A sum of squares for the extended Hubbard model on a triangle

The operator cᵢσ removes an electron of spin σ, with nᵢσ = c†ᵢσcᵢσ and nᵢ = nᵢ↑ + nᵢ↓. Summing over both spins, over all sites and over the bonds 1–2, 1–3, 2–3, H = −Σ t(c†ᵢσcⱼσ + h.c.) + Σ U nᵢ↑nᵢ↓ + Σ V nᵢnⱼ. There are N particles. Enclose the lowest eigenvalue E₀ for
  (a) t = 1; U = 4; V = 1; N = 2
  (b) t = −2; U = 4; V = 1; N = 2

Bounds are rounded outwards (lower ones down, upper ones up). Unless stated otherwise, percentages come from the rounded numbers as printed.

(a) The aim is to write the energy as a constant plus squares A†A, whose means cannot be negative. H is unchanged by complex conjugation, ↑ ↔ ↓ and the site permutations (1 2 3) and (1 2). Average the ground state over the group that these generate, and write ≃ between operators that then have equal means. Then H ≃ −12c†₁↑c₂↑ + 12n₁↑n₁↓ + 6n₁↑n₂↑ + 6n₁↑n₂↓. Take
  A₁ = 6c†₁↑ + 2n₁↑c†₂↑ + n₁↑c†₃↑ − 4n₁↓c†₁↑ − 3n₂↓c†₁↑ − n₃↑c†₁↑ − 4n₃↓c†₁↑
    A₁†A₁ = 36 − 31n₁↑ − 32n₁↓ − 27n₂↓ − 11n₃↑ − 32n₃↓ + 32n₁↑n₁↓ − 4n₁↑n₂↑ + 27n₁↑n₂↓ + 10n₁↑n₃↑ + 32n₁↑n₃↓ + 24n₁↓n₂↓ + 8n₁↓n₃↑ + 32n₁↓n₃↓ + 6n₂↓n₃↑ + 24n₂↓n₃↓ + 8n₃↑n₃↓ − 24n₁↑n₁↓n₂↓ − 8n₁↑n₁↓n₃↑ − 32n₁↑n₁↓n₃↓ − 6n₁↑n₂↓n₃↑ − 24n₁↑n₂↓n₃↓ − 8n₁↑n₃↑n₃↓ − (12c†₁↑c₂↑ + 5c†₁↑c₃↑ + 2n₁↑c†₂↑c₃↑ − 8n₁↓c†₁↑c₂↑ − 4n₁↓c†₁↑c₃↑ − 6n₂↓c†₁↑c₂↑ − 3n₂↓c†₁↑c₃↑ − 2n₃↑c†₁↑c₂↑ − 8n₃↓c†₁↑c₂↑ − 4n₃↓c†₁↑c₃↑ + h.c.) ≃ 36 − 133n₁↑ − 34c†₁↑c₂↑ + 40n₁↑n₁↓ + 86n₁↑n₂↑ + 73n₁↑n₂↓ + 44n₁↑c†₁↓c₂↓ + 22n₁↑c†₂↓c₃↓ − 72n₁↑n₁↓n₂↑ − 30n₁↑n₂↑n₃↓
  A₂ = 10n₁↑ − 11c†₁↑c₂↑ + 7n₁↑n₁↓ − 3n₁↑n₂↓ + 2n₁↑n₃↓
    A₂†A₂ = 100n₁↑ + 121n₂↑ + 189n₁↑n₁↓ − 121n₁↑n₂↑ − 51n₁↑n₂↓ + 44n₁↑n₃↓ − 42n₁↑n₁↓n₂↓ + 28n₁↑n₁↓n₃↓ − 12n₁↑n₂↓n₃↓ − (110c†₁↑c₂↑ + 77n₁↓c†₁↑c₂↑ − 33n₂↓c†₁↑c₂↑ + 22n₃↓c†₁↑c₂↑ + h.c.) ≃ 221n₁↑ − 220c†₁↑c₂↑ + 189n₁↑n₁↓ − 121n₁↑n₂↑ − 7n₁↑n₂↓ − 88n₁↑c†₁↓c₂↓ − 44n₁↑c†₂↓c₃↓ − 14n₁↑n₁↓n₂↑ − 12n₁↑n₂↑n₃↓
  (Σn − 2) ≃ −2 + 6n₁↑, whose mean is 0
Let W = 2A₁†A₁ + A₂†A₂ + 7(Σn − 2), and compare it with the energy term by term:
operator | coefficient in W | in 24H
c†₁↑c₂↑ | 2·(−34) − 220 = −288 | −288
n₁↑n₁↓ | 2·40 + 189 = 269 | 288
n₁↑n₂↑ | 2·86 − 121 = 51 | 144
n₁↑n₂↓ | 2·73 − 7 = 139 | 144
n₁↑ | 2·(−133) + 221 + 7·6 = −3 | 0
n₁↑c†₁↓c₂↓ | 2·44 − 88 = 0 | 0
n₁↑n₁↓n₂↑ | 2·(−72) − 14 = −158 | 0
n₁↑c†₂↓c₃↓ | 2·22 − 44 = 0 | 0
n₁↑n₂↑n₃↓ | 2·(−30) − 12 = −72 | 0
1 | 2·36 + 7·(−2) = 58 | 0
So 24H ≃ W − 58 + 3n₁↑ + 19n₁↑n₁↓ + 93n₁↑n₂↑ + 5n₁↑n₂↓ + 158n₁↑n₁↓n₂↑ + 72n₁↑n₂↑n₃↓. As ⟨W⟩ ≥ 0 and products of n's have means in [0, 1] and the other terms in [−½, ½], E₀ ≥ −29/12 ≥ −2.4167.

For an upper bound, take the state (unnormalized; a ket lists its sites' occupations 0, ↑, ↓ or 2, and its own creation operators stand in the order of those sites, ↑ before ↓):
  2|200⟩ + 3|↑↓0⟩ + 3|↑0↓⟩ − 3|↓↑0⟩ − 3|↓0↑⟩ + 2|020⟩ + 3|0↑↓⟩ − 3|0↓↑⟩ + 2|002⟩ on sites 1, 2 and 3, with ⟨c†₁↑c₂↑⟩ = ⟨c†₁↓c₂↓⟩ = ⟨c†₁↑c₃↑⟩ = ⟨c†₁↓c₃↓⟩ = ⟨c†₂↑c₃↑⟩ = ⟨c†₂↓c₃↓⟩ = 7/22, ⟨n₁↑n₁↓⟩ = ⟨n₂↑n₂↓⟩ = ⟨n₃↑n₃↓⟩ = 2/33, ⟨n₁↑n₂↑⟩ = ⟨n₁↓n₂↓⟩ = ⟨n₁↑n₃↑⟩ = ⟨n₁↓n₃↓⟩ = ⟨n₂↑n₃↑⟩ = ⟨n₂↓n₃↓⟩ = 0, ⟨n₁↑n₂↓⟩ = ⟨n₁↓n₂↑⟩ = ⟨n₁↑n₃↓⟩ = ⟨n₁↓n₃↑⟩ = ⟨n₂↑n₃↓⟩ = ⟨n₂↓n₃↑⟩ = 3/22
This gives −12·(7/22) = −42/11 from the hopping and 12·(2/33) + 6·(3/22) = 17/11 from the interaction. So ⟨H⟩ = −25/11 ≤ −2.2727.

Hence −2.4167 ≤ E₀ ≤ −2.2727, a gap of 3.8% of the energy that the trial state gains by hopping (3.818). Numerically (uncertified) E₀ ≈ −2.2749, so the lower bound has 98% of the slack. Of the unrounded lower bound's slack in the ground state, in shares rounded to add up, the squares in turn hold 15%, 4%, and the leftover terms 81%.

(b) Average as before. Then H ≃ 24c†₁↑c₂↑ + 12n₁↑n₁↓ + 6n₁↑n₂↑ + 6n₁↑n₂↓. Take
  A₁ = c₁↑ + c₂↑ + c₃↑
    A₁†A₁ = n₁↑ + n₂↑ + n₃↑ + (c†₁↑c₂↑ + c†₁↑c₃↑ + c†₂↑c₃↑ + h.c.) ≃ 3n₁↑ + 6c†₁↑c₂↑
  A₂ = 2c†₃↑ − n₁↑c†₃↑ − n₁↓c†₃↑ − n₂↑c†₃↑ − n₂↓c†₃↑ − n₃↓c†₃↑
    A₂†A₂ = 4 − 3n₁↑ − 3n₁↓ − 3n₂↑ − 3n₂↓ − 4n₃↑ − 3n₃↓ + 2n₁↑n₁↓ + 2n₁↑n₂↑ + 2n₁↑n₂↓ + 3n₁↑n₃↑ + 2n₁↑n₃↓ + 2n₁↓n₂↑ + 2n₁↓n₂↓ + 3n₁↓n₃↑ + 2n₁↓n₃↓ + 2n₂↑n₂↓ + 3n₂↑n₃↑ + 2n₂↑n₃↓ + 3n₂↓n₃↑ + 2n₂↓n₃↓ + 3n₃↑n₃↓ − 2n₁↑n₁↓n₃↑ − 2n₁↑n₂↑n₃↑ − 2n₁↑n₂↓n₃↑ − 2n₁↑n₃↑n₃↓ − 2n₁↓n₂↑n₃↑ − 2n₁↓n₂↓n₃↑ − 2n₁↓n₃↑n₃↓ − 2n₂↑n₂↓n₃↑ − 2n₂↑n₃↑n₃↓ − 2n₂↓n₃↑n₃↓ ≃ 4 − 19n₁↑ + 7n₁↑n₁↓ + 14n₁↑n₂↑ + 14n₁↑n₂↓ − 12n₁↑n₁↓n₂↑ − 2n₁↑n₂↑n₃↑ − 6n₁↑n₂↑n₃↓
  (Σn − 2) ≃ −2 + 6n₁↑, whose mean is 0
Let W = 160A₁†A₁ + 17A₂†A₂ − 26(Σn − 2):
operator | in W | in 40H
c†₁↑c₂↑ | 160·6 = 960 | 960
n₁↑n₁↓ | 17·7 = 119 | 480
n₁↑n₂↑ | 17·14 = 238 | 240
n₁↑n₂↓ | 17·14 = 238 | 240
n₁↑ | 160·3 + 17·(−19) − 26·6 = 1 | 0
n₁↑n₁↓n₂↑ | 17·(−12) = −204 | 0
n₁↑n₂↑n₃↑ | 17·(−2) = −34 | 0
n₁↑n₂↑n₃↓ | 17·(−6) = −102 | 0
1 | 17·4 − 26·(−2) = 120 | 0
So 40H ≃ W − 120 − n₁↑ + 361n₁↑n₁↓ + 2n₁↑n₂↑ + 2n₁↑n₂↓ + 204n₁↑n₁↓n₂↑ + 34n₁↑n₂↑n₃↑ + 102n₁↑n₂↑n₃↓. Thus E₀ ≥ (−120 − 1)/40 = −3.025.

For an upper bound, take the state:
  |↑↓0⟩ − |↑0↓⟩ + |↓↑0⟩ − |↓0↑⟩ + |0↑↓⟩ + |0↓↑⟩ on sites 1, 2 and 3, with ⟨c†₁↑c₂↑⟩ = ⟨c†₁↓c₂↓⟩ = ⟨c†₁↑c₃↑⟩ = ⟨c†₁↓c₃↓⟩ = ⟨c†₂↑c₃↑⟩ = ⟨c†₂↓c₃↓⟩ = −1/6, ⟨n₁↑n₁↓⟩ = ⟨n₂↑n₂↓⟩ = ⟨n₃↑n₃↓⟩ = ⟨n₁↑n₂↑⟩ = ⟨n₁↓n₂↓⟩ = ⟨n₁↑n₃↑⟩ = ⟨n₁↓n₃↓⟩ = ⟨n₂↑n₃↑⟩ = ⟨n₂↓n₃↓⟩ = 0, ⟨n₁↑n₂↓⟩ = ⟨n₁↓n₂↑⟩ = ⟨n₁↑n₃↓⟩ = ⟨n₁↓n₃↑⟩ = ⟨n₂↑n₃↓⟩ = ⟨n₂↓n₃↑⟩ = 1/6
This gives 24·(−1/6) = −4 from the hopping and 6·(1/6) = 1 from the interaction. So ⟨H⟩ = −3.

Hence −3.025 ≤ E₀ ≤ −3, a gap of 0.63% of the energy that the trial state gains by hopping (4). Numerically E₀ ≈ −3.0000, so the lower bound has all of the slack. The squares hold 0%, 0%, and the leftover terms 100%.